Casimir bounds for spins 1 on an elongated pentagonal bipyramid

All 12 sites have spin s = 1. H = Σ J Sᵢ·Sⱼ over 25 bonds:
J = 2 on the path 1–2–…–5, the path 6–7–…–10, 1–5, 1–11, 2–11, 3–11, 4–11, 5–11, 6–10, 6–12, 7–12, 8–12, 9–12, 10–12
J = 1 on 1–6, 2–7, 3–8, 4–9, 5–10
Bound E₀, the lowest of its 531,441 energies, by splitting H into solvable pieces.

Bounds are rounded outwards (lower ones down, upper ones up). Gaps, the slack and its shares come from the printed numbers.

If H is a sum of pieces, E₀ is at least the sum of their lowest eigenvalues. S(A) sums the spins on the sites A, so S(A)² = Σ s(s+1) + 2Σ Sᵢ·Sⱼ. Two such spins of sizes a and b, coupled to c (written a ⊗ b → c), have S(A)·S(B) = [c(c+1) − a(a+1) − b(b+1)]/2. Images are under the 20 symmetries generated by (2 5)(3 4)(7 10)(8 9), (1 2 3 4 5)(6 7 8 9 10) and (1 6)(2 7)(3 8)(4 9)(5 10)(11 12).

Minimizing each bond, E₀ ≥ −20×2×1×(1 + 1) − 5×1×(1 + 1) = −90. That would need S₁₁·S(1…5) = −5×2 = −10, below its minimum −6.

A star is a site with some of its neighbours. A linear program shares the couplings among stars:
  S₁₁·S(1…5) ≥ −1×(5 + 1) = −6; likewise S₁₂·S(6…10)
  0.5 S₁·S(2,5,6,11) ≥ −0.5×1×(4 + 1) = −2.5 [10 images]
  0.5 S₁·S(2,5,11) ≥ −0.5×1×(3 + 1) = −2 [10 images]
Pairs in several pieces get their full J: 4×0.5 = 2 on 1–2; 2×0.5 = 1 on 1–6; 1 + 2×0.5 = 2 on 1–11 (and pairs equivalent by symmetry). So E₀ ≥ −2×6 − 10×2.5 − 10×2 = −57. No weights do better: ⟨Sᵢ·Sⱼ⟩ = −1.4 on 1–2; −1 on 1–6; −1.2 on 1–11 (and images) obeys all such inequalities at this energy. But it makes S(1,2,11)² = 6 + 2×(−1.4 − 2×1.2) = −1.6, below its minimum 0.

Adding triangles:
  0.5 S₁·S(2,5,6) ≥ −0.5×1×(3 + 1) = −2 [10 images]
  0.5 S(1,2,11)² ≥ 0 [10 images]
Pairs in several pieces get their full J: 1 + 2×0.5 = 2 on 1–2; 2×0.5 = 1 on 1–6; 2×1 = 2 on 1–11 (and pairs equivalent by symmetry). Subtract the squares' s(s+1) terms, 15×2 = 30. So E₀ ≥ −10×2 − 30 = −50. Bicliques such as S(1,3)·S(2,11) gain nothing.

S(A)², S(B)² and S(A)·S(B) commute, so mixed pieces are solvable too, bonded or not:
  −(1/100) S₁·S(2,3,7,10,12) + (1/600) S(2,3,7,10,12)² is least at 1 ⊗ 3 → 4: −(1/100)×3 + (1/600)×12 = −1/100 [20 images]
  −(1/150) S(1,2)·S(3,4,8,12) + (1/300) S(1,2)² + (1/600) S(3,4,8,12)² is least at 2 ⊗ 4 → 6: −(1/150)×8 + (1/300)×6 + (1/600)×20 = 0 [20 images]
  (209/300) S₁·S(2,5,6,11) + (23/200) S(2,5,6,11)² is least at 1 ⊗ 3 → 2: (209/300)×(−4) + (23/200)×12 = −211/150 [10 images]
  −(21/100) S₁·S(6,7,10,12) + (21/200) S(6,7,10,12)² is least at 1 ⊗ 1 → 2: −(21/100)×1 + (21/200)×2 = 0 [10 images]
  −(29/150) S₁·S(3,4,11) + (29/300) S(3,4,11)² is least at 1 ⊗ 1 → 2: −(29/150)×1 + (29/300)×2 = 0 [10 images]
Pairs in several pieces get their full J: 2×209/300 + 2×21/100 + 29/150 + 2×1/150 + 4×1/300 − 2×1/150 − 2×1/100 = 2 on 1–2; 23/100 + 21/100 + 2×1/300 − 6×1/150 − 2×1/100 − 2×29/150 = 0 on 1–3; 2×209/300 + 8×1/300 − 2×21/100 = 1 on 1–6; 2×23/100 + 4×1/300 − 2×1/150 − 4×1/100 − 2×21/100 = 0 on 1–7; 4×1/300 − 2×1/150 = 0 on 1–8; 209/300 + 2×23/100 + 3×21/100 + 2×29/150 + 6×1/300 − 29/150 = 2 on 1–11; 23/100 + 8×1/300 − 4×1/150 − 2×1/100 − 21/100 = 0 on 1–12 (and pairs equivalent by symmetry). Subtract the squares' s(s+1) terms, (182/15)×2 = 364/15. So E₀ ≥ −20×1/100 − 10×211/150 − 364/15 = −578/15.

Any state's mean energy bounds E₀ from above. A collinear state with 3, 5, 6, 7, 9, 11 down frustrates 1–2, 3–11, 5–11, 6–7, 8–12, 10–12 and gives −14×2 − 5×1 + 6×2 = −21. In a coupled state Sᵢ acts as gᵢS(A) (projection theorem), with g = 1 at first. Joining A to B adds the energy K times the product S(A)·S(B), where K = Σ J gᵢgⱼ over the bonds between them:
  Align S(1,10) to 2: g = 1/2.
  Align S(2,4) to 2: g = 1/2.
  Align S(5,6) to 2: g = 1/2.
  Align S(7,9) to 2: g = 1/2.
  S(2,4) with S₁₁, 2 ⊗ 1 → 1: product (2 − 6 − 2)/2 = −3, K = 2×2×(1/2) = 2, energy −6; g scales by (6 − 3)/2 = 3/2 and −1/2.
  S(1,10) with S(5,6), 2 ⊗ 2 → 0: product (0 − 6 − 6)/2 = −6, K = 2×2×(1/2)×(1/2) + 2×1×(1/2)×(1/2) = 1.5, energy −9.
  S(7,9) with S₁₂, 2 ⊗ 1 → 1: product (2 − 6 − 2)/2 = −3, K = 2×2×(1/2) = 2, energy −6; g scales by (6 − 3)/2 = 3/2 and −1/2.
  S₃ with S(7,9,12), 1 ⊗ 1 → 2: product (6 − 2 − 2)/2 = 1, K = 0, energy 0; g scales by 1/2 and 1/2.
  S(3,7,9,12) with S₈, 2 ⊗ 1 → 1: product (2 − 6 − 2)/2 = −3, K = 1×(1/2) + 2×2×(3/8) + 2×(−1/4) = 1.5, energy −4.5; g scales by (6 − 3)/2 = 3/2 and −1/2.
  S(2,4,11) with S(3,7,8,9,12), 1 ⊗ 1 → 0: product (0 − 2 − 2)/2 = −2, K = 2×2×(3/4)×(3/4) + 2×1×(9/16)×(3/4) + 2×(−1/2)×(3/4) = 75/32, energy −4.6875.
So E₀ ≤ −2×6 − 9 − 4.5 − 4.6875 = −30.1875, with S = 0.

method | certified E₀ | relative gap to −33.405
25 bonds | ≥ −90.000 | 169%
+ 162 stars | ≥ −57.000 | 71%
+ 10 triangles | ≥ −50.000 | 50%
+ 15 bicliques | ≥ −50.000 | 50%
70 pieces as above | ≥ −38.534 | 15%
SDP, ⟨O†O⟩ ≥ 0 for O linear in the spins (8 moments, <0.1 s) | ≥ −47.889 | 43%
SDP, O quadratic (155 moments, 0.1 s) | ≥ −35.379 | 5.9%
collinear | ≤ −21.000 | 37%
coupled | ≤ −30.187 | 9.6%
matrix-product state (80 multiplets kept, S = 0, 1 s) | ≤ −33.405 | 0

Uncertified ⟨Sᵢ·Sⱼ⟩, averaged over images, in the matrix-product state (coupled state in brackets): −0.958 (−0.750) on 1–2, −1.107 (−1.238) on 1–6, −0.435 (−0.450) on 1–11. The last split's slack, −33.405 + 38.534 = 5.129, divides among its pieces by how far their means in that state (from unrounded correlations) exceed their minima:
piece | mean | minimum | share with images
−(29/150) S₁·S(3,4,11) + (29/300) S(3,4,11)² | 0.185 | 0 | 36%
−0.21 S₁·S(6,7,10,12) + 0.105 S(6,7,10,12)² | 0.177 | 0 | 35%
(209/300) S₁·S(2,5,6,11) + 0.115 S(2,5,6,11)² | −1.30 | −211/150 | 21%
−0.01 S₁·S(2,3,7,10,12) + (1/600) S(2,3,7,10,12)² | 0.002 | −0.01 | 5%
−(1/150) S(1,2)·S(3,4,8,12) + (1/300) S(1,2)² + (1/600) S(3,4,8,12)² | 0.010 | 0 | 4%
Rounding makes the shares total 101%.